Raising a lower bound one Pauli string at a time: one N–N π bond and two lone pairs of diazomethane with its N2–N3 bond stretched to 2.95 Å

Diazomethane (CH₂N₂, SMILES C=[N+]=[N-], with its heavy atoms numbered from the left), with its N2–N3 bond stretched from 1.13 to 2.95 Å. It lies in the yz plane. We keep 6 electrons in 4 atom-centred combinations of RHF/6-31G orbitals, and freeze the other 16. They are 1 = sp(N2), 2 = px(N3), 3 = py(N2), 4 = py(N3).

With 3 up and 3 down electrons there are 16 determinants, which fit in 4 qubits. Qubits 1 and 2 say which orbital has no up electron, as 00, 10, 01 or 11 for orbitals 1 to 4, and qubits 3 and 4 say which has no down electron. In Pauli strings, with rounded coefficients in millihartree and without its constant or any very small terms, H is defined as the average of this sum and its image under the exchange of qubits 1 ↔ 3 and 2 ↔ 4:
−42 X1 + 60 Z1 + 178 Z2 + 42 X1Z2 + 128 Z1Z2 + 3 X1Z3 + 230 Z1Z3 − 3 Z1Z4 + 33 X2X4 + 19 Z2Z4 − 3 X1Z2Z3 + 16 Z1Z2Z3 + 2 X1X2X4 + 33 Z1X2X4 + 5 Z1Z2Z4 − 2 Y1Y2Z3X4 + 33 Z1X2Z3X4 + 18 Z1Z2Z3Z4

E₀ is the lowest eigenvalue of this H. Its energy is linear in the moments, the expectation values of Pauli strings. As H is real, we can take the state to be real, so that strings with an odd number of Y's have moment zero. We also average the state over the exchange, so that a string and its image have the same moment. Minimizing ⟨H⟩ over all values of the moments that meet a chosen set of necessary conditions is a semidefinite program, and gives a lower bound (the moment or sum-of-squares hierarchy, or bootstrap).

The conditions that we impose are:
- Box bounds: every moment is within ±1.
- The square O†O has ⟨O†O⟩ ≥ 0 for every real combination O of the operators in a chosen basis, so that their moment matrix ⟨A†B⟩ is positive semidefinite. The basis can hold 1 and any string, times i if it has an odd number of Y's. Products follow from X² = Y² = Z² = 1, XY = iZ, YZ = iX and ZX = iY. A moment enters the program when it first appears in H or in a condition, so a larger basis can bring new unknowns. So we test a candidate on the known part of its matrix, leaving out the operators whose products with it are new moments.

This H is small enough to diagonalize, so we do that first. To make a trial state, we take the main kets of the exact lowest state, and optimize and round their amplitudes. This trial state, which we don't normalize, gives an upper bound. Its kets give the qubits in order, with Z = 1 on 0 and Z = −1 on 1.
ψ = 100|1101⟩ + 100|0111⟩ + 19|0101⟩ + 17|1111⟩ − 2|0000⟩ − |1010⟩
Its energy is U ≈ −406.073. By the gap we mean U minus the lower bound, and by a gain or loss a rise or fall of the lower bound. We also use E₀ to judge our progress and decide when to stop.

We start with these operators in the basis:
Basis: 1, X1, iY1, Z1, X2, iY2, Z2, X3, iY3, Z3, X4, iY4, Z4
The bound is then −596.0.

At each step we look for single operators or small groups that would rule out the current minimizer, and shortlist them, mainly by cheap estimates that use ψ. We try each candidate by solving again, and keep the one that raises the bound most per operator. Those that we show or work through are picked afterwards: the winner, and a sample that favours large gains and violations. Choices are made before rounding, and ties or very near ties are broken arbitrarily. Gains, losses and computed bounds follow from the rounded gaps, so a very small gain or loss shows as zero. Moments, matrix entries, weights and other diagnostics are each rounded from unrounded values, so they can disagree in the last digits, or show as zero when small. Numbers are computed in floating point unless they are called proved. Proved bounds are rounded outwards, and the windows between them come from the printed numbers. By the minimizer we mean the optimal moments, taken near their analytic centre if they aren't unique.

The dual solution is a certificate: it writes ⟨H⟩ as the bound plus nonnegative terms, such as weighted squares. A term's slack is its value in ψ, so the slacks add up to the gap and show where the bound, or ψ, falls short. In a tight certificate, an operator's square can therefore have a large weight only if the operator nearly annihilates ψ. A certificate's split into squares isn't unique, so squares that we quote in different places can come from different splits. In tables, O combines the new operators, and perhaps some already in the basis, so that its square has a negative average at the minimizer.

Step 1. The gap is 189.9. We try 50 candidates, and show 7.
Terms with most slack, taking at most one from each block: the square of Z2 − Z4 + 0.75 Z1 − 0.75 Z3 + … with weight 22 has 42; 33(1 + ⟨Z1X2X4⟩) has 33; 33(1 + ⟨Z1X2Z3X4⟩) has 33.
The off-diagonal moments that lower the minimizer's energy most, relative to ψ, are ⟨Z1X2X4⟩ = −1 (0.00 in ψ; coefficient 33 in ⟨H⟩, counting every term with this moment), ⟨Z1X2Z3X4⟩ = −1 (−0.01 in ψ; coefficient 33 in ⟨H⟩) and ⟨X2X4⟩ = −0.77 (−0.01 in ψ; coefficient 33 in ⟨H⟩).
add | O | ⟨O†O⟩ | in ψ | gain
Z1Z4 | Z3 + 0.9 Z1 + 0.9 Z1Z4 | −2.0 | 1.0 | 58.3
X2X4 | Z1 + Z3 + X2X4 | −3.0 | 1.1 | 51.1
Z1X2X4 | Z3 + 0.9 Z1 + 0.9 Z1X2X4 | −2.2 | 0.92 | 83.9
X2Z3X4 | Z1 + 0.9 Z3 + 0.9 X2Z3X4 | −2.2 | 0.92 | 83.9
Z1X2Z3X4 | Z1 + Z3 + Z1X2Z3X4 | −3.0 | 1.1 | 59.7
iZ1Z2Z3Y4 | iZ1Z2Z3Y4 − 0.9 X4 + 0.9 iY4 | −2.0 | 1.0 | 22.1
Z1Z2Z3Z4 | Z1 + Z3 + Z1Z2Z3Z4 | −3.0 | 1.1 | 31.0
We keep Z1X2X4.

Step 2. The gap is 106.0. We try 50 candidates, and show 13.
(a) The minimizer has ⟨Z1Z2Z4⟩ = −1 (0.00 in ψ), ⟨Z1Z2Z3⟩ = −1 (0.94 in ψ), ⟨Z2⟩ = −0.68, ⟨Z1Z2⟩ = −0.69 and ⟨Z1Z3⟩ = −0.97. For O = Z1Z3 + 0.9 Z1Z2Z4 + 0.8 Z4 + 0.9,
⟨O†O⟩ = 3.26 + 3.42⟨Z1Z2Z4⟩ + 1.6⟨Z1Z2Z3⟩ + 1.8⟨Z1Z3⟩ + 1.44⟨Z1Z2⟩ + 1.44⟨Z2⟩ = 3.26 − 3.42 − 1.60 − 1.75 − 0.99 − 0.98 = −5.48, against 1.6 in ψ.
Adding Z1Z3 and Z1Z2Z4 would bring in the new moments ⟨Z1X2Z3⟩, ⟨X1Z2Z4⟩ and ⟨X1Z2Z3Z4⟩. They gain 76.6, and separately they gain 29.7 and 44.9.
(b) For O = Z1Z2 + 0.9 Z3 + 0.9 Z4,
⟨O†O⟩ = 2.62 + 1.8⟨Z1Z2Z3⟩ + 1.8⟨Z1Z2Z4⟩ + 1.62⟨Z1Z2⟩ = 2.62 − 1.80 − 1.80 − 1.12 = −2.10, against 4.3 in ψ.
Adding Z1Z2 would bring in the new moment ⟨Z1Z2X3⟩. It gains 68.1.
Gains from other candidates: Z1Z2 and Z3Z4 → 86.1; Z1Z4 → 62.4; Z2Z3 → 62.4; X3Z4 → 8.4; Z1Z2Z3 → 49.8; iZ1Y3Z4 → 10.9; iZ1Z3Y4 → 22.9; Z1Z3Z4 → 49.8; Z2Z3Z4 → 44.9; iZ1Y2Z3Z4 → 19.5; Z1Z2Z3Z4 → 30.4.
We keep Z1Z2. To see why Z1Z2 and Z1 go together, note that Z1Z2|1101⟩ = −Z1|1101⟩. So this ket of ψ is annihilated by Z1Z2 + Z1. Its square averages to 0.001 in ψ, against 1.0 for Z1Z2 alone. The new certificate has Z1Z2 in the square of Z1Z2 + 0.77 Z2 + 0.76 Z1 + 0.35 iY1 + 0.97 + …, with weight 44, and its cross terms with Z1Z2 supply 31 of the coefficient 42 of ⟨X1Z2⟩ in ⟨H⟩.

If a square averages to −v at the minimizer, forcing it up to zero should raise the bound by about kv²/2, where k is its stiffness. A new operator often gains more than that, since it allows other squares too. One extra solve gives the stiffness of every square: 1/k = gᵀ(∇²Φ)⁻¹g, where g is the gradient of that average with respect to the independent moments, and Φ = −μ Σ log det is the interior-point solver's barrier, summed over the blocks and scalar inequalities, at the central path's point with μ = gap/200. These estimates can be a poor guide, so we leave them out at steps where box bounds account for much of the gap.

Step 3. The gap is 37.9. We try 50 candidates, and show 9.
Terms with most slack: the square of Z3 + 0.86 Z1 + 0.62 Z4 + 0.79 + … with weight 31 has 23.
(a) The minimizer has ⟨X1Z2Z3⟩ = 1 (−0.02 in ψ; coefficient −3 in ⟨H⟩), ⟨Z1⟩ = 0.11, ⟨Z2⟩ = −0.35, ⟨X1Z2⟩ = −0.48, ⟨X1Z3⟩ = −0.01 and ⟨Z1Z4⟩ = 0.66. For O = X3 − Z1Z4 + 0.7 Z4 − 0.6 Z1,
⟨O†O⟩ = 2.85 − 2⟨X1Z2Z3⟩ + 1.4⟨X1Z2⟩ − 1.2⟨X1Z3⟩ − 1.4⟨Z1⟩ + 1.2⟨Z2⟩ − 0.84⟨Z1Z4⟩ = 2.85 (diagonal) − 3.79 (cross terms) = −0.94, against 1.2 in ψ.
Adding Z1Z4 would give the enlarged matrix the lowest eigenvalue −0.63, whose eigenvector's square has stiffness 60, which suggests a gain of 12. It gains 20.2.
(b) The minimizer has ⟨Z2Z4⟩ = −0.62 (1.00 in ψ), ⟨Z1Z3⟩ = −0.93 and ⟨Z1Z2Z3Z4⟩ = −1. For O = Z1Z3Z4 + 0.9 Z2 + 0.9 Z4,
⟨O†O⟩ = 2.62 + 1.8⟨Z1Z2Z3Z4⟩ + 1.8⟨Z1Z3⟩ + 1.62⟨Z2Z4⟩ = 2.62 − 1.80 − 1.67 − 1.00 = −1.85, against 0.87 in ψ.
Adding Z1Z3Z4 would bring in the new moments ⟨Z1X2Z3⟩ and ⟨Z1X2Z3Z4⟩, and give eigenvalue −1.3 and stiffness 61, so we expect 52, except that a gain can't exceed the gap. It gains 24.9.
Gains from other candidates: X2X4 → 10.5; X3Z4 → 3.5; Z3Z4 → 18.0; Z1Z2Z3 → 24.6; Z2Z3Z4 → 17.9; iX1Y2Z3X4 → 2.5; iZ1X2Y3X4 → 2.0.
We keep Z1Z3Z4. Note that Z1Z3Z4|1101⟩ = −Z4|1101⟩. So this ket of ψ is annihilated by Z1Z3Z4 + Z4. Its square averages to 0.13 in ψ, against 1.0 for Z1Z3Z4 alone. The new certificate has Z1Z3Z4 in the square of Z4 + 0.7 Z1Z3Z4 + 0.19 X3 + 0.48 + …, with weight 70.

Step 4. The gap is 12.98. We try 50 candidates, and show 9.
Terms with most slack: the square of Z4 + 0.99 Z3 + 0.96 Z1 + 0.99 + … with weight 31 has 9.9.
Off the diagonal, the energy is lowered most by ⟨Z1X2X4⟩ = −0.39 (0.00 in ψ; coefficient 33 in ⟨H⟩), ⟨Z1X2Z3X4⟩ = −0.36 (−0.01 in ψ; coefficient 33 in ⟨H⟩) and ⟨Y1Y2Z3X4⟩ = 1 (0.03 in ψ; coefficient −2 in ⟨H⟩).
The minimizer has ⟨Z1Z4⟩ = 0.173 (0.00 in ψ), ⟨Z1⟩ = 0.049 and ⟨Z2⟩ = −0.841. For O = Z2 − Z3 − Z2Z3 + 1,
⟨O†O⟩ = 4 − 4⟨Z1Z4⟩ − 4⟨Z1⟩ + 4⟨Z2⟩ = 4.00 − 0.69 − 0.20 − 3.36 = −0.25, against 0.001 in ψ.
Adding Z2Z3 would give eigenvalue −0.12 and stiffness 310, so we expect 2.2. It gains 3.95.
Other candidates:
add | lowest eigenvector of the enlarged matrix | eigenvalue −v | eigenvector's square in ψ | k | kv²/2 | gain
iY1Z2, X2Z3X4 | 0.6 X2Z3X4 − 0.5 iY1Z2 + 0.4 Z1X2X4 + 0.4 + … | −0.73 | 0.12 | 130 | 35 | 11.96
Z1Z2Z3 | 0.6 Z1Z2Z3 − 0.5 Z1Z2 − 0.4 Z1Z3Z4 + 0.3 Z3 + … | −0.038 | 0.072 | 780 | 0.56 | 1.81
iZ1X2Y4 | 0.6 iZ1X2Y4 − 0.5 iY3 − 0.3 Z1X2X4 + 0.3 Z1Z3Z4 + … | −0.72 | 0.10 | 88 | 23 | 9.07
X2Z3X4 | 0.5 X2Z3X4 + 0.5 Z1X2X4 + 0.2 Z2 + 0.6 + … | −0.44 | 0.071 | 180 | 17 | 10.16
iY2Y3Y4 | 0.7 Z1Z2 − 0.5 iY2Y3Y4 + 0.5 Z1 + 0.07 + … | −0.32 | 0.34 | 79 | 4.0 | 1.00
iY2Z3X4 | 0.6 iY2Z3X4 − 0.6 iY1 + 0.3 Z1X2X4 + 0.3 iY3 + … | −0.64 | 0.14 | 73 | 15 | 12.00
X1X2Y3Y4 | 0.7 iY1 + 0.5 X1X2Y3Y4 − 0.5 iY3 − 0.2 Z1 + … | −0.40 | 0.28 | 71 | 5.7 | 1.45
iZ1X2Y3X4 | 0.7 Z4 + 0.5 iZ1X2Y3X4 + 0.3 Z1Z3Z4 + 0.3 + … | −0.51 | 0.32 | 120 | 16 | 3.50
We keep iY2Z3X4. The new certificate has iY2Z3X4 in the square of Z1 + 0.57 Z3 + 0.46 Z1Z2 + 0.37 Z2 + 0.21 iY2Z3X4 + …, with weight 101, and its cross terms with iY2Z3X4 supply 16 of the coefficient 33 of ⟨Z1X2X4⟩ in ⟨H⟩.

Step 5. The gap is 0.979. We try 51 candidates, and show 7.
add | eigenvector | −v | in ψ | k | kv²/2 | gain
X1Z3 | 0.7 iY1 − 0.5 X1Z3 − 0.3 iY3 + 0.2 Z1X2X4 + … | −0.11 | 0.040 | 48 | 0.29 | 0.779
X1Z3, Z1X3 | 0.5 Z1X3 + 0.5 iY1 − 0.5 iY3 − 0.5 X1Z3 + … | −0.27 | 0.054 | 6.6 | 0.24 | 0.791
Z1X3 | 0.7 iY3 − 0.5 Z1X3 − 0.3 iY1 + 0.3 Z1 + … | −0.13 | 0.063 | 33 | 0.28 | 0.698
iZ2Y3 | 0.6 iY3 + 0.6 iZ2Y3 − 0.4 Z3 + 0.2 Z1Z2 + … | −0.070 | 0.031 | 170 | 0.42 | 0.568
Y1Y2X4 | 0.7 Z1 + 0.4 Z1Z2 − 0.4 Z1X2X4 − 0.3 Y1Y2X4 + … | −0.079 | 0.035 | 130 | 0.41 | 0.470
iY2X3X4 | 0.8 Z2 + 0.4 Z1Z3Z4 + 0.2 iY2X3X4 + 0.4 + … | −0.066 | 0.052 | 130 | 0.28 | 0.561
Y1X2Z3Y4 | 0.8 Z1Z3Z4 + 0.4 Z4 + 0.4 Z2 − 0.2 Y1X2Z3Y4 + … | −0.062 | 0.050 | 150 | 0.29 | 0.636
We keep X1Z3. Note that X1Z3|1101⟩ = iY1|1101⟩. So this ket of ψ is annihilated by X1Z3 − iY1. Its square averages to 0.13 in ψ, against 1.0 for X1Z3 alone. The new certificate has X1Z3 in the square of iY1 − 0.96 X1Z3 + 0.28 Z1Z2 + 0.19 Z3 + …, with weight 40, and its cross terms with X1Z3 supply −15 of the coefficient −42 of ⟨X1⟩ in ⟨H⟩.

Step 6. The gap is 0.200. We try 51 candidates, and show 8.
Terms with most slack: the square of Z1 + 0.85 Z2 + 0.72 Z1Z2 + 0.78 + … with weight 55 has 0.15.
The minimizer has ⟨Z1Y2Y4⟩ = −0.007 (0.002 in ψ; coefficient 0 in ⟨H⟩), ⟨Z1X2X4⟩ = −0.009 (−0.002 in ψ; coefficient 33 in ⟨H⟩) and ⟨Z2⟩ = −0.9973. For O = Z2 + iY2Z3X4 + Y2Z3Y4 + 1,
⟨O†O⟩ = 4 + 2⟨Z1X2X4⟩ + 4⟨Z2⟩ + 2⟨Z1Y2Y4⟩ = 4.000 − 0.018 − 3.989 − 0.014 = −0.021, against 0.0019 in ψ.
Adding Y2Z3Y4 would bring in the new moments ⟨X1Y2Y4⟩, ⟨X1Y2Z3Y4⟩ and ⟨Z1Y2Z3Y4⟩, and give eigenvalue −0.011 and stiffness 1200, so we expect 0.073. It gains 0.040.
Gains from other candidates: iY1Z4 → 0.017; iZ1Y2X4 → 0.048; X2X3X4 → 0.103; X1X2X3X4 and Y1X2Y3X4 → 0.060; X1X2Z3X4 → 0.046; iX1Y2Z3X4 → 0.041; Y1X2Z3Y4 → 0.049.
We keep X2X3X4.

Step 7. The gap is 0.097. We try 50 candidates, and show 6.
Terms with most slack: the square of Z1 + 0.71 Z2 + 0.57 Z1Z2 + 0.63 + … with weight 71 has 0.089.
add | eigenvector | −v | in ψ | k | kv²/2 | gain
Z2Z3 | 0.6 Z2Z3 − 0.5 Z1Z3Z4 + 0.4 Z1Z2 + 0.3 X1Z3 + … | −0.0010 | 0.00039 | 15000 | 0.008 | 0.021
iZ1X2Y4 | 0.5 Z1X2X4 − 0.5 iZ1X2Y4 − 0.5 Z1Z3Z4 − 0.3 Z4 + … | −0.010 | 0.0002 | 940 | 0.047 | 0.086
iX2Z3Y4 | 0.5 Z4 + 0.5 iX2Z3Y4 − 0.5 iY2Z3X4 + 0.4 Z1Z3Z4 + … | −0.011 | <0.0001 | 730 | 0.044 | 0.042
Y2Z3Y4 | 0.5 iY2Z3X4 + 0.5 Y2Z3Y4 + 0.5 Z2 + 0.4 + … | −0.0062 | 0.00019 | 740 | 0.014 | 0.056
X1X2Z3X4 | 0.5 iY2Z3X4 + 0.5 Z1X2X4 + 0.4 Z2 − 0.2 X1X2Z3X4 + … | −0.0083 | 0.00009 | 1500 | 0.052 | 0.087
iZ1Y2X3X4 | 0.5 Z1X2X4 + 0.5 iY2Z3X4 − 0.2 iZ1Y2X3X4 + 0.5 + … | −0.0070 | 0.00009 | 3900 | 0.10 | 0.087
We keep X1X2Z3X4.

With 7 operators added, the bound is −406.083 and the gap is 0.010. We stop here, because little is left to gain in this way.

Putting every allowed operator into the basis would leave a gap of 0.009.

To see which of the first 6 choices still matter, we take each out of the final basis in turn:
operators | gain when added | loss if removed now
Z1X2X4 | 83.9 | 9.80
Z1Z2 | 68.1 | 46.8
Z1Z3Z4 | 24.9 | 13.43
iY2Z3X4 | 12.00 | 8.77
X1Z3 | 0.779 | 0.124
X2X3X4 | 0.103 | 0.144

For a proof in whole numbers, we take the conditions that we chose, and leave out operators or split blocks wherever that loses little. We then search for whole numbers near their sum-of-squares certificate for 40⟨H⟩, by lattice reduction and simulated annealing. Each Gram matrix W below is given by its lower triangle. It is positive semidefinite, since in Gaussian elimination every pivot is positive, and so Σ W_AB ⟨A†B⟩ ≥ 0.

Z1: 4196
Z3: 2930 2942
1: 567 −672 1668
Z2: 915 −401 1561 1562
Z4: 88 0 561 385 1496
Z1Z2: 1420 144 1240 1323 11 1343
Z1Z3Z4: 405 253 423 360 1232 89 1092
X1Z3: −518 −520 61 20 284 −185 217 535
iY1: −66 −68 127 93 −203 170 −212 −438 488
iY2Z3X4: 663 286 307 361 −26 377 26 −21 −51 263
Z1X2X4: 653 298 290 342 −18 362 32 −39 −33 247 233
X3: 61 102 71 40 494 −72 433 95 −104 14 15 211
iY3: −428 −435 68 44 −63 −19 −80 61 0 −29 −32 −21 89
X1: 34 −73 110 112 −40 113 −36 −7 32 −9 −8 −55 0 45
X1X2Z3X4: −72 0 −70 −76 21 −67 14 −10 15 −64 −59 0 −4 5 19
X2X3X4: 55 4 73 68 65 51 56 4 0 11 11 17 −4 4 −1 5
Pivots: 4196, 896, 319, 33, 779, 32, 0.24, 12, 0.80, 70, 0.05, 13, 0.07, 0.08, 0.04, 0.05

Subtract the averages of all these from 40⟨H⟩. For example, these coefficients of 40⟨H⟩ split as follows:
⟨X1⟩: −1680 = −1680 (Gram matrices)
⟨X1Z2⟩: 1680 = 1680 (Gram matrices)
⟨X1Z3⟩: 120 = 120 (Gram matrices)
⟨X2X4⟩: 1320 = 1320 (Gram matrices)
⟨X1X2X4⟩: 80 = 80 (Gram matrices)
⟨Z1X2X4⟩: 1320 = 1320 (Gram matrices)
⟨Y1Y2Z3X4⟩: −80 = −80 (Gram matrices)
⟨Z1X2Z3X4⟩: 1320 = 1320 (Gram matrices)
The remainder is −16187 + 36⟨Z2⟩ − 12⟨X1X3⟩ − 10⟨Z2Z4⟩, which by the box bounds is at least −16245.
So E₀ ≥ −16245/40. The computed bound was −406.083, so this shorter proof gives up 0.042.

With the trial state, we have proved −406.125 ≤ E₀ ≤ −406.073, a window of 0.052. Our earlier diagonalization gave E₀ ≈ −406.082, so the lower bound is off by 0.043 and the upper by 0.009.